Choosing moments to bound the energy of an acyclic C₁₄H₁₆ hydrocarbon in the Pariser–Parr–Pople model

The molecule is C₁₄H₁₆, with the SMILES C=CC(=C)C(C(=C)C=C)=C(C=C)C=C. Its 14 carbons, numbered in that order, have one π orbital each, and the 13 bonds are 1–2–3–4, 5–6–7, 8–9, 10–11–12, 13–14, 3–5, 5–10, 6–8 and 10–13. The Hamiltonian is H = −Σ tᵢⱼhᵢⱼ + U Σ nᵢ↑nᵢ↓ + Σ Vᵢⱼ(nᵢ − 1)(nⱼ − 1), where hᵢⱼ = Σσ (c†ᵢσ cⱼσ + h.c.) hops along a bond. The hopping tᵢⱼ is 2.2 eV on 2–3, 3–5, 5–6, 6–8, 10–11 and 10–13, and 2.6 eV on the other bonds, with U = 11.26 eV. The geometry is idealized as flat, with bonds of 1.4 Å and 120° angles; 1–2–3–5, 2–3–5–10, 3–5–6–7, 3–5–10–11, 5–6–8–9, 5–10–11–12 and 5–10–13–14 are trans. The last sum has each pair of atoms once. At r Å apart, Vᵢⱼ is Ohno's form U/√(1 + (Ur/14.4)²) rounded to 0.01 eV, which at the shortest distances gives 7.59 eV at 1.40 Å, 5.25 eV at 2.425 Å and 4.68 eV at 2.80 Å.

E₀ is the lowest energy of this finite lattice model with 14 π electrons. Which of 10 families of constraints raise a lower bound on it most?

Bounds are rounded outwards (lower ones down, upper ones up). Unless stated otherwise, gaps and percentages come from the printed numbers.

The Hückel levels are ±5.413, ±4.004, ±3.923, ±2.600, ±2.240, ±1.723 and ±0.941 eV, so 14 free electrons close a shell below a gap of 1.882 eV, at a total of −41.69 eV. With the interaction, the best determinant found, which breaks spin symmetry with |n↑ − n↓| up to 0.21, gives E₀ ≤ −27.730 eV, and a matrix-product state of bond dimension 200 gives E₀ ≤ −29.980 eV. Their difference, 2.250 eV, serves as the correlation energy.

A ground state makes the matrix ⟨A†B⟩ positive semidefinite for A, B in any list of operators, and has ⟨A†(Σnᵢ − 14)⟩ = 0, so the least ⟨H⟩ under these conditions is a lower bound. The first list has 1, cᵢσ, nᵢ, nᵢ↑nᵢ↓, cᵢ↑cᵢ↓, the spins Sᵢ and their adjoints. Averaging over spin rotations, particle–hole conjugation and the symmetry (1↔9, 2↔8, 3↔6, 4↔7, 11↔13, 12↔14) leaves 229 unknown moments, and the bound is −41.690 eV, which up to rounding is no better than dropping the interaction. No state has the optimal moments found. They make atom 2 empty, single and double with probabilities p₀ = 0.000, p₁ = 1.000 and p₂ = 0.000, for which Cauchy–Schwarz limits √(⟨h₁₂⟩² + ⟨h₂₃⟩²) to √(8p₁)(√p₀ + √p₂) = 0.00, yet they have √(1.860² + 0.724²) = 2.00.

At atom 3 the equations of motion are
  [c₃↑, H] = −2.2c₂↑ − 2.6c₄↑ − 2.2c₅↑ + 11.26n₃↓c₃↑ + φc₃↑,
  [n₃↓c₃↑, H] = 11.26n₃↓c₃↑ + φn₃↓c₃↑ − 2.2(n₃↓c₂↑ − S⁻₃c₂↓ + c†₂↓c₃↑c₃↓) − 2.6(n₃↓c₄↑ − S⁻₃c₄↓ + c†₄↓c₃↑c₃↓) − 2.2(n₃↓c₅↑ − S⁻₃c₅↓ + c†₅↓c₃↑c₃↓),
where φ = 7.59(n₂ − 1) + 7.59(n₄ − 1) + 7.59(n₅ − 1) + 5.25(n₁ − 1) + … is the potential of the other atoms.
They suggest some of these 10 candidates, each taken together with adjoints, spin-rotated images and i ↔ j:
- Hubbard operators: nᵢ↓cᵢ↑ on the 14 atoms
- bond hops: c†ᵢσ cⱼσ′ on the 13 bonds
- spin-dressed electrons: Sᶻᵢcⱼ↑ + S⁻ᵢcⱼ↓ on the 13 bonds
- charge-dressed electrons: nᵢcⱼ↑ on the 13 bonds
- pair-dressed holes: c†ⱼ↓cᵢ↑cᵢ↓ on the 13 bonds
- electron triples: cᵢ↑cᵢ↓cⱼ↑ on the 13 bonds
- exchange operators: Sᵢ·Sⱼ on the 13 bonds
- distant spin dressings: Sᶻᵢcₖ↑ + S⁻ᵢcₖ↓ on the 16 pairs i, k two bonds apart
- distant hops: c†ᵢσ cₖσ′ on the 16 pairs i, k two bonds apart
- three-site density matrices: ρ ⪰ 0 on the 16 connected triples

Each round tries every candidate left. The table gives the share of the remaining gap that it closes, and the best is kept. A row ends when its family is kept. We stop after six rounds. Figures for sets whose bounds aren't printed use unrounded values.

candidate | round 1 | round 2 | round 3 | round 4 | round 5 | round 6
Hubbard operators | 63% | 3% | 6% | 6% | 10% | 12%
bond hops | 91%
spin-dressed electrons | 0% | 9% | 13% | 23%
charge-dressed electrons | 54% | 5% | 1% | 1% | 10% | 13%
pair-dressed holes | 47% | 6% | 8% | 2% | 13%
electron triples | 0% | 1% | 4% | 0.3% | 1% | 1%
exchange operators | 0% | 0% | 0% | 2% | 1% | 0.3%
distant spin dressings | 0% | 0.1% | 1% | 1% | 10% | 13%
distant hops | 0% | 31%
three-site density matrices | 66% | 16% | 17%

round | added | moments | largest block | seconds for the kept set | E₀ ≥ | gap/correlation energy
1 | bond hops | 466 | 16 | 0.3 | −31.050 | 48%
2 | distant hops | 863 | 24 | 1.5 | −30.714 | 33%
3 | three-site density matrices | 1109 | 24 | 2.4 | −30.592 | 27%
4 | spin-dressed electrons | 1213 | 24 | 2.7 | −30.453 | 21%
5 | pair-dressed holes | 1461 | 36 | 4.0 | −30.390 | 18%
6 | charge-dressed electrons | 1813 | 50 | 6.4 | −30.335 | 16%

The distant hops work together with the bond hops: they raise the bound by under 0.001 eV in round 1, but by 0.336 eV in round 2. Once the bond hops are in, the gain from three-site density matrices falls from 7.729 eV to 0.166 eV. Leaving one family out of the final set multiplies its gap by 6.0 (bond hops), 1.16 (distant hops), 1.07 (three-site density matrices), 1.66 (spin-dressed electrons), 1.19 (pair-dressed holes) and 1.15 (charge-dressed electrons).

Here are some uncertified moments of the optima found, beside the symmetry-averaged trial state's. Some spin correlations are left out.

moment | round 1 | round 2 | round 6 | trial state
⟨n₁↑n₁↓⟩ | 0.160 | 0.164 | 0.167 | 0.168
⟨n₂↑n₂↓⟩ | 0.179 | 0.173 | 0.182 | 0.182
⟨n₃↑n₃↓⟩ | 0.191 | 0.186 | 0.193 | 0.195
⟨n₄↑n₄↓⟩ | 0.154 | 0.150 | 0.157 | 0.166
⟨n₅↑n₅↓⟩ | 0.186 | 0.174 | 0.182 | 0.191
⟨n₁₀↑n₁₀↓⟩ | 0.187 | 0.175 | 0.185 | 0.194
⟨n₁₁↑n₁₁↓⟩ | 0.181 | 0.174 | 0.182 | 0.184
⟨h₁₂⟩ | 1.730 | 1.755 | 1.777 | 1.792
⟨h₂₃⟩ | 0.720 | 0.678 | 0.645 | 0.607
⟨h₃₄⟩ | 1.608 | 1.579 | 1.625 | 1.682
⟨h₃₅⟩ | 0.825 | 0.789 | 0.714 | 0.630
⟨h₅,₁₀⟩ | 1.405 | 1.379 | 1.416 | 1.495
⟨h₁₀,₁₁⟩ | 0.821 | 0.792 | 0.728 | 0.657
⟨h₁₁,₁₂⟩ | 1.688 | 1.697 | 1.731 | 1.768
⟨S₁·S₂⟩ | – | – | −0.444 | −0.449
⟨S₂·S₃⟩ | – | – | −0.067 | −0.058
⟨S₃·S₄⟩ | – | – | −0.382 | −0.397
⟨S₃·S₅⟩ | – | – | −0.090 | −0.062
⟨S₅·S₁₀⟩ | – | – | −0.304 | −0.318
⟨S₁₀·S₁₁⟩ | – | – | −0.092 | −0.067

With the multipliers checked in interval arithmetic, the families kept give −30.335 ≤ E₀ ≤ −29.980 eV.